Adsorbed layer on the checkerboard lattice, with V₁, V₂, V₃ and W

The infinite checkerboard lattice consists of the integer points (x, y) with x + y odd, with metric R² = x² + y². Only symmetries that also keep the grid of points with x and y both even count. Each site has an occupation n = 0 or 1, and H = Σ V nᵢnⱼ + Σ W nᵢnⱼnₖ, counting each pair once, with couplings labelled by symmetry class. The particles model adatoms on the bridge sites of an fcc(100) face, ignoring any lower symmetry of the substrate. W acts on every image of the right triangle (−1,0), (1,0), (0,1) (2 per site).

class | R² | example | pairs per site
1 | 2 | (1,0) to (0,1) | 2
2 | 4 | (−1,0) to (1,0) | 1
3 | 8 | (−1,0) to (1,2) | 2

Bound the least energy per site E₀ at each coverage θ from 0 to 1, for (V₁, V₂, V₃, W) = (4, 2, 1, −1), (3, 1, 1, 1), (4, 2, 2, −1), (10, −11, 4, 5) and (5, 1, 1, −1).

With spatial averages θ = ⟨n⟩, P = ⟨nᵢnⱼ⟩ and T = ⟨nᵢnⱼnₖ⟩, the energy per site is E = 2V₁P₁ + V₂P₂ + 2V₃P₃ + 2WT. An inequality that holds in every state of a small cluster can be averaged over all the cluster's symmetry images. That makes it a linear constraint on these moments in any configuration, periodic or not. Below, a, b, c, … are the values on a cluster's sites, in order, and brackets give the classes of their pairs. Coexisting domains of two structures attain the chord between their points (θ, E). Kanamori's method proves a chord to be E₀ by writing E minus the chord as a sum of nonnegative terms.

For (4, 2, 1, −1), E = 8P₁ + 2P₂ + 2P₃ − 2T. A search of periodic cells suggests these structures, with moments (θ, P₁, P₂, P₃, T):
I: the empty lattice; (0, 0, 0, 0, 0); E = 0
II: particles only where y ≡ 1 mod 4 (4-site cell); (1/4, 0, 0, 0, 0); E = 0
III: particles only where y ≡ 0 mod 3 (6-site cell); (1/3, 0, 1/6, 0, 0); E = 1/3
IV: particles only where x ≡ 1 mod 2 (2-site cell); (1/2, 0, 1/2, 1/2, 0); E = 2
V: vacancies only where y ≡ 0 mod 3 (6-site cell); (2/3, 1/3, 1/2, 1/3, 1/6); E = 4
VI: the full lattice; (1, 1, 1, 1, 1); E = 10

On the right triangle a (−1,0), b (1,0), c (0,1) [ab in class 2; abc in T], L₁ = ⟨ab(1−c)⟩ = P₂ − T ≥ 0.
Chord I–II is exact, as E = 2L₁ + 8P₁ + 2P₃ ≥ 0.
On the square a (0,−1), b (−1,0), c (1,0), d (0,1), add these lines, whose means follow the arrows:
  −4(a + b + c + d) → −16θ
  4(ab + ac + bd + cd) → 16P₁
  4(ad + bc) → 8P₂
  −3(abc + abd + acd + bcd) → −12T
Over 2⁴ states the least sum is −4, so L₂ = 1 − 4θ + 4P₁ + 2P₂ − 3T ≥ 0.
Chord II–III is exact, as E − (4θ − 1) = L₂ + 4P₁ + 2P₃ + T ≥ 0.
On (0,−1), (1,0), (2,1) [ab, bc in class 1; ac in 3], the integer N = a+b+c has ⟨N⟩ = 3θ and ⟨N²⟩ = 3θ + 4P₁ + 2P₃, so (N−1)(N−2) ≥ 0 gives L₃ = 1 − 3θ + 2P₁ + P₃ ≥ 0.
Chord III–IV is exact, as E − (10θ − 3) = L₂ + 2L₃ + T ≥ 0.
On (−1,0), (1,0), (0,1) [ac, bc in 1; ab in 2; abc in T], L₄ = ⟨(1−a)(1−b)(1−c)⟩ = 1 − 3θ + 2P₁ + P₂ − T ≥ 0.
Chord IV–V is exact, as E − (12θ − 4) = 2L₃ + 2L₄ ≥ 0.
On (−1,0), (1,2) [in class 3], L₅ = ⟨(1−a)(1−b)⟩ = 1 − 2θ + P₃ ≥ 0.
On (1,0), (0,1) [in class 1], L₆ = ⟨(1−a)(1−b)⟩ = 1 − 2θ + P₁ ≥ 0.
Chord V–VI is exact, as E − (18θ − 8) = 2L₄ + 2L₅ + 4L₆ ≥ 0.

So at chemical potential μ the ground state has θ = 1/4 for 0 < μ < 4, θ = 1/3 for 4 < μ < 10, θ = 1/2 for 10 < μ < 12 and θ = 2/3 for 12 < μ < 18. A linear program at fixed θ also bounds E₀, starting from the range that the one-site moment leaves each term alone (Fréchet's inequalities). The table gives its bound at the θ of II, III, IV and V as larger clusters are admitted, and the worst gap there, relative to the 25/27 by which III beats a random arrangement with the same θ, which has E = 34/27.

θ | 1/4 | 1/3 | 1/2 | 2/3 | gap
each term alone (Fréchet) | −1/2 | −2/3 | −1 | 8/3 | 324%
plus L on ≤ 3 sites | 0 | 0 | 2 | 4 | 36%
plus L on ≤ 4 sites | 0 | 1/3 | 2 | 4 | 0

For (3, 1, 1, 1), E = 6P₁ + P₂ + 2P₃ + 2T. The candidates are:
I: θ = 0, E = 0
II: θ = 1/4, E = 0
III: θ = 1/3, E = 1/6
IV: θ = 1/2, E = 3/2
V: θ = 2/3, E = 7/2
VII: vacancies only where y ≡ 1 mod 4 (4-site cell); (3/4, 1/2, 1/2, 1/2, 1/4); E = 5
VI: θ = 1, E = 11

Chord I–II is exact, as E = 6P₁ + P₂ + 2P₃ + 2T ≥ 0.
Chord II–III is exact, as E − (2θ − 1/2) = (1/2)L₂ + 4P₁ + 2P₃ + (7/2)T ≥ 0.
Chord III–IV is exact, as E − (8θ − 5/2) = (1/2)L₂ + 2L₃ + (7/2)T ≥ 0.
On the sites of L₂, add:
  a + b + c + d → 4θ
  −2(ab + ac + bd + cd) → −8P₁
  −2(ad + bc) → −4P₂
  3(abc + abd + acd + bcd) → 12T
Over 2⁴ states the least sum is 0, so L₇ = θ − 2P₁ − P₂ + 3T ≥ 0.
Chord IV–V is exact, as E − (12θ − 9/2) = 2L₃ + (5/2)L₄ + (3/2)L₇ ≥ 0.
Chord V–VII is exact, as E − (18θ − 17/2) = (5/2)L₄ + 2L₅ + 4L₆ + (3/2)L₇ ≥ 0.
On (−1,0), (1,0) [in class 2], L₈ = ⟨(1−a)(1−b)⟩ = 1 − 2θ + P₂ ≥ 0.
On the sites of L₄, ⟨a(1−b)(1−c) + b(1−a)(1−c)⟩ = 2θ − 2P₁ − 2P₂ + 2T, so L₉ = θ − P₁ − P₂ + T ≥ 0.
Chord VII–VI is exact, as E − (24θ − 13) = 2L₅ + 8L₆ + 3L₈ + 2L₉ ≥ 0.
So θ = 1/4 for 0 < μ < 2, θ = 1/3 for 2 < μ < 8, θ = 1/2 for 8 < μ < 12, θ = 2/3 for 12 < μ < 18 and θ = 3/4 for 18 < μ < 24. At θ = 2/3 the linear program's bound, with Fréchet's inequalities always kept, drops from 7/2 to 29/9 without L₄ and 3 without L₇. No other single L matters there.

For (4, 2, 2, −1), E = 8P₁ + 2P₂ + 4P₃ − 2T. The candidates are:
I: θ = 0, E = 0
II: θ = 1/4, E = 0
III: θ = 1/3, E = 1/3
VIII: particles only at (1,0), (0,1), (2,1), (1,2), with periods (4,0), (0,4) (8-site 2×2 cell); (1/2, 1/4, 0, 0, 0); E = 2
V: θ = 2/3, E = 14/3
VI: θ = 1, E = 12

Chord I–II is exact, as E = 2L₁ + 8P₁ + 4P₃ ≥ 0.
Chord II–III is exact, as E − (4θ − 1) = L₂ + 4P₁ + 4P₃ + T ≥ 0.
Chord III–VIII is exact, as E − (10θ − 3) = L₂ + 2L₃ + 2P₃ + T ≥ 0.
Chord VIII–V is exact, as E − (16θ − 6) = 2L₃ + 2L₄ + 2L₅ ≥ 0.
Chord V–VI is exact, as E − (22θ − 10) = 2L₄ + 4L₅ + 4L₆ ≥ 0.
So θ = 1/4 for 0 < μ < 4, θ = 1/3 for 4 < μ < 10, θ = 1/2 for 10 < μ < 16 and θ = 2/3 for 16 < μ < 22. At θ = 1/2 the linear program's bound drops from 2 to 1 without L₃. No other single L matters there.

For (10, −11, 4, 5), E = 20P₁ − 11P₂ + 8P₃ + 10T. The candidates are:
I: θ = 0, E = 0
IX: particles only where y ≡ 0 mod 4 (4-site cell); (1/4, 0, 1/4, 0, 0); E = −11/4
IV: θ = 1/2, E = −3/2
V: θ = 2/3, E = 11/2
X: vacancies only where y ≡ 0 mod 4 (4-site cell); (3/4, 1/2, 3/4, 1/2, 1/2); E = 43/4
VI: θ = 1, E = 27

On the sites of L₈, L₁₀ = ⟨b(1−a)⟩ = θ − P₂ ≥ 0.
Chord I–IX is exact, as E + 11θ = 11L₁₀ + 20P₁ + 8P₃ + 10T ≥ 0.
On a (−1,0), b (1,0), c (−2,1), d (0,1), e (1,2) [ac, ad, bd, de in 1; ab in 2; be, cd in a further class 2′, with R² = 4; ae in 3; bc, ce in a further class 4, with R² = 10], N = 2a−b+c+d+e has ⟨N⟩ = 4θ and ⟨N²⟩ = 8θ + 8P₁ − 4P₂ + 4P₃, so (N−1)(N−2) ≥ 0 gives L₁₁ = 1 − 2θ + 4P₁ − 2P₂ + 2P₃ ≥ 0.
Chord IX–IV is exact, as E − (5θ − 4) = 3L₁₀ + 4L₁₁ + 4P₁ + 10T ≥ 0.
On the sites of L₁₁, N = 2a−b+c+d+e has ⟨N⟩ = 4θ and ⟨N²⟩ = 8θ + 8P₁ − 4P₂ + 4P₃, so (N−2)(N−3) ≥ 0 gives L₁₂ = 3 − 6θ + 4P₁ − 2P₂ + 2P₃ ≥ 0.
Chord IV–V is exact, as E − (42θ − 45/2) = (1/3)L₃ + (32/3)L₆ + (10/3)L₇ + (23/6)L₁₂ ≥ 0.
Chord V–X is exact, as E − (63θ − 73/2) = 7L₅ + 28L₆ + 10L₉ + (1/2)L₁₂ ≥ 0.
Chord X–VI is exact, as E − (65θ − 38) = 8L₅ + 30L₆ + 10L₉ + L₁₀ ≥ 0.
So θ = 1/4 for −11 < μ < 5, θ = 1/2 for 5 < μ < 42, θ = 2/3 for 42 < μ < 63 and θ = 3/4 for 63 < μ < 65.

For (5, 1, 1, −1), E = 10P₁ + P₂ + 2P₃ − 2T. The candidates are:
I: θ = 0, E = 0
II: θ = 1/4, E = 0
III: θ = 1/3, E = 1/6
IV: θ = 1/2, E = 3/2
V: θ = 2/3, E = 25/6
X: θ = 3/4, E = 23/4
VI: θ = 1, E = 11

On (−1,0), (1,0), (0,1) [ac, bc in class 1; abc in T], ⟨ac(1−b) + bc(1−a)⟩ = 2P₁ − 2T, so L₁₃ = P₁ − T ≥ 0.
Chord I–II is exact, as E = L₁ + L₁₃ + 9P₁ + 2P₃ ≥ 0.
Chord II–III is exact, as E − (2θ − 1/2) = (1/2)L₂ + (1/2)L₁₃ + (15/2)P₁ + 2P₃ ≥ 0.
Chord III–IV is exact, as E − (8θ − 5/2) = (1/2)L₂ + 2L₃ + (1/2)L₁₃ + (7/2)P₁ ≥ 0.
Chord IV–V is exact, as E − (16θ − 13/2) = L₃ + 2L₄ + 2L₆ + (1/2)L₁₂ ≥ 0.
Chord V–X is exact, as E − (19θ − 17/2) = 2L₄ + L₅ + 4L₆ + (1/2)L₁₂ ≥ 0.
Chord X–VI is exact, as E − (21θ − 10) = (1/2)L₂ + 2L₅ + (15/2)L₆ + (1/2)L₁₃ ≥ 0.
So θ = 1/4 for 0 < μ < 2, θ = 1/3 for 2 < μ < 8, θ = 1/2 for 8 < μ < 16, θ = 2/3 for 16 < μ < 19 and θ = 3/4 for 19 < μ < 21.

The searches whose results were kept took 0.4 s.